The order of the low levels of BHe⁵⁺ at R = 1.25 bohr

Two electrons move in the continuum around fixed nuclei: B and He are a distance R apart, where R = 1.25. In atomic units Ĥ = h₁ + h₂ + 1/r₁₂, with h = −∇²/2 − 5/r_B − 2/r_He. Energies omit the nuclear repulsion, 10/1.25 = 8. The point group is C∞v, of whose rotations about the z axis only multiples of 45° are used to sort the states. Levels are numbered 1¹Σ⁺, 2¹Σ⁺, … in each sector. How much of their order can be proved?

Bounds are rounded outwards (lower ones down, upper ones up). Gaps come from the printed numbers.

The states of h below −1.19 are counted by the eigenvalues above 1 of its Birman–Schwinger kernel. Expanding that in 1300 Sturmians, with a bound on the rest, shows that eigenvalue number 31 is at most 0.969, so there are only 30: 10×σ + 6×π + 3×δ + φ. Gaussian orbitals |i⟩ approximate those, and 6×σ + 3×π + δ more allow for correlation. Bounds on their residuals prove h ≥ Σ eᵢ|i⟩⟨i| − 1.19(1 − P), where P projects on all 44. These are the main ones used below, with their radius about the centre of charge, their mean inverse distance from each kind of centre (which shows where they sit) and their e:

orbital | √⟨r²⟩ | ⟨1/r_B⟩ | ⟨1/r_He⟩ | e
1σ | 0.491 | 5.00 | 0.81 | −14.113
2σ | 0.944 | 1.11 | 2.04 | −6.115
1π | 1.05 | 1.29 | 0.77 | −4.575
3σ | 1.34 | 1.31 | 0.55 | −4.196
4σ | 1.3 | 1.09 | 1.34 | −3.482
2π | 1.6 | 0.74 | 0.81 | −2.750
5σ | 2.0 | 0.61 | 0.76 | −2.638
1δ | 1.8 | 0.66 | 0.56 | −2.411
3π | 2.3 | 0.63 | 0.46 | −2.234
6σ | 2.7 | 0.62 | 0.36 | −2.066

Without repulsion a configuration has its bare energy, the sum of its e. A state with an electron outside P is only known to lie above −14.113 − 1.19 = −15.303, a ceiling on every bound from these orbitals. Bazley's projection restores part of the repulsion: by Cauchy–Schwarz, 1/r₁₂ is at least the operator that is (Q r₁₂ Q)⁻¹ on a set Q of configurations and 0 elsewhere, so that replacement lowers every level. Here Q holds all 1936 products, and the true Ĥ in the same space gives upper bounds (17 s). Each gap is relative to the level's distance below the one-electron ion at −14.107.

level | leading configuration (uncertified) | its bare energy | lower | upper | gap
1¹Σ⁺ | (1σ)² 98% | −14.113 − 14.113 = −28.226 | −25.470 | −25.241 | 2.1%
1³Σ⁺ | 1σ 2σ 99% | −14.113 − 6.115 = −20.228 | −19.295 | −19.282 | 0.25%
2¹Σ⁺ | 1σ 2σ 97% | −14.113 − 6.115 = −20.228 | −19.211 | −19.180 | 0.61%
1³Π | 1σ 1π 97% | −14.113 − 4.575 = −18.688 | −17.600 | −17.580 | 0.58%
1¹Π | 1σ 1π 95% | −14.113 − 4.575 = −18.688 | −17.505 | −17.466 | 1.2%
2³Σ⁺ | 1σ 3σ 96% | −14.113 − 4.196 = −18.309 | −17.326 | −17.310 | 0.50%
3¹Σ⁺ | 1σ 3σ 93% | −14.113 − 4.196 = −18.309 | −17.198 | −17.156 | 1.4%
3³Σ⁺ | 1σ 4σ 95% | −14.113 − 3.482 = −17.595 | −16.700 | −16.671 | 1.1%
4¹Σ⁺ | 1σ 4σ 91% | −14.113 − 3.482 = −17.595 | −16.614 | −16.560 | 2.2%
4³Σ⁺ | 1σ 5σ 97% | −14.113 − 2.638 = −16.751 | −16.209 | −16.194 | 0.72%
5¹Σ⁺ | 1σ 5σ 94% | −14.113 − 2.638 = −16.751 | −16.193 | −16.173 | 0.97%
2³Π | 1σ 2π 95% | −14.113 − 2.750 = −16.863 | −16.192 | −16.168 | 1.2%
2¹Π | 1σ 2π 93% | −14.113 − 2.750 = −16.863 | −16.174 | −16.144 | 1.5%
1³Δ | 1σ 1δ 96% | −14.113 − 2.411 = −16.524 | −15.920 | −15.899 | 1.2%
1¹Δ | 1σ 1δ 95% | −14.113 − 2.411 = −16.524 | −15.919 | −15.897 | 1.2%
3³Π | 1σ 3π 93% | −14.113 − 2.234 = −16.347 | −15.796 | −15.778 | 1.1%
3¹Π | 1σ 3π 89% | −14.113 − 2.234 = −16.347 | −15.773 | −15.747 | 1.6%
5³Σ⁺ | 1σ 6σ 92% | −14.113 − 2.066 = −16.179 | −15.671 | −15.655 | 1.0%

The same calculation puts every other level at −15.636 or above, so exactly 5·1 + 4·2 + 5·3 + 4·6 = 52 states lie lower, counting each level's spin and spatial degeneracy. The proved order is 1¹Σ⁺ < 1³Σ⁺ < 2¹Σ⁺ < 1³Π < 1¹Π < 2³Σ⁺ < 3¹Σ⁺ < 3³Σ⁺ < 4¹Σ⁺ < 4³Σ⁺ < {5¹Σ⁺, 2³Π, 2¹Π} < {1³Δ, 1¹Δ} < 3³Π < 3¹Π < 5³Σ⁺, with overlapping enclosures in braces. Repulsion puts 4³Σ⁺ below 2¹Π, although 1σ 5σ starts 0.112 above 1σ 2π.

Separate Temple–Lehmann bounds with correlated Gaussians narrow 1¹Σ⁺ to [−25.2513006, −25.2512795], 1³Σ⁺ to [−19.283105, −19.282980] and 1³Π to [−17.582801, −17.582439].

Where one configuration makes up at least half of both a triplet and a singlet of the same symmetry, the best of these enclosures test Hund's rule. The means are those of the pure configuration in each spin:

configuration | levels | ⟨r₁₂⟩ | ⟨1/r₁₂⟩ | singlet − triplet | lower level
1σ 2σ | 1³Σ⁺, 2¹Σ⁺ | 1.18, 1.15 | 0.974, 1.11 | [0.071980, 0.103105] | triplet
1σ 1π | 1³Π, 1¹Π | 1.03, 0.975 | 1.17, 1.35 | [0.077439, 0.116801] | triplet
1σ 3σ | 2³Σ⁺, 3¹Σ⁺ | 1.14, 1.10 | 1.05, 1.27 | [0.112, 0.170] | triplet
1σ 4σ | 3³Σ⁺, 4¹Σ⁺ | 1.34, 1.32 | 0.945, 1.09 | [0.057, 0.140] | triplet
1σ 5σ | 4³Σ⁺, 5¹Σ⁺ | 2.08, 2.08 | 0.575, 0.604 | [0.001, 0.036] | triplet
1σ 2π | 2³Π, 2¹Π | 1.69, 1.68 | 0.715, 0.747 | [−0.006, 0.048] | undecided
1σ 1δ | 1³Δ, 1¹Δ | 1.77, 1.77 | 0.656, 0.660 | [−0.020, 0.023] | undecided
1σ 3π | 3³Π, 3¹Π | 2.13, 2.13 | 0.595, 0.637 | [0.005, 0.049] | triplet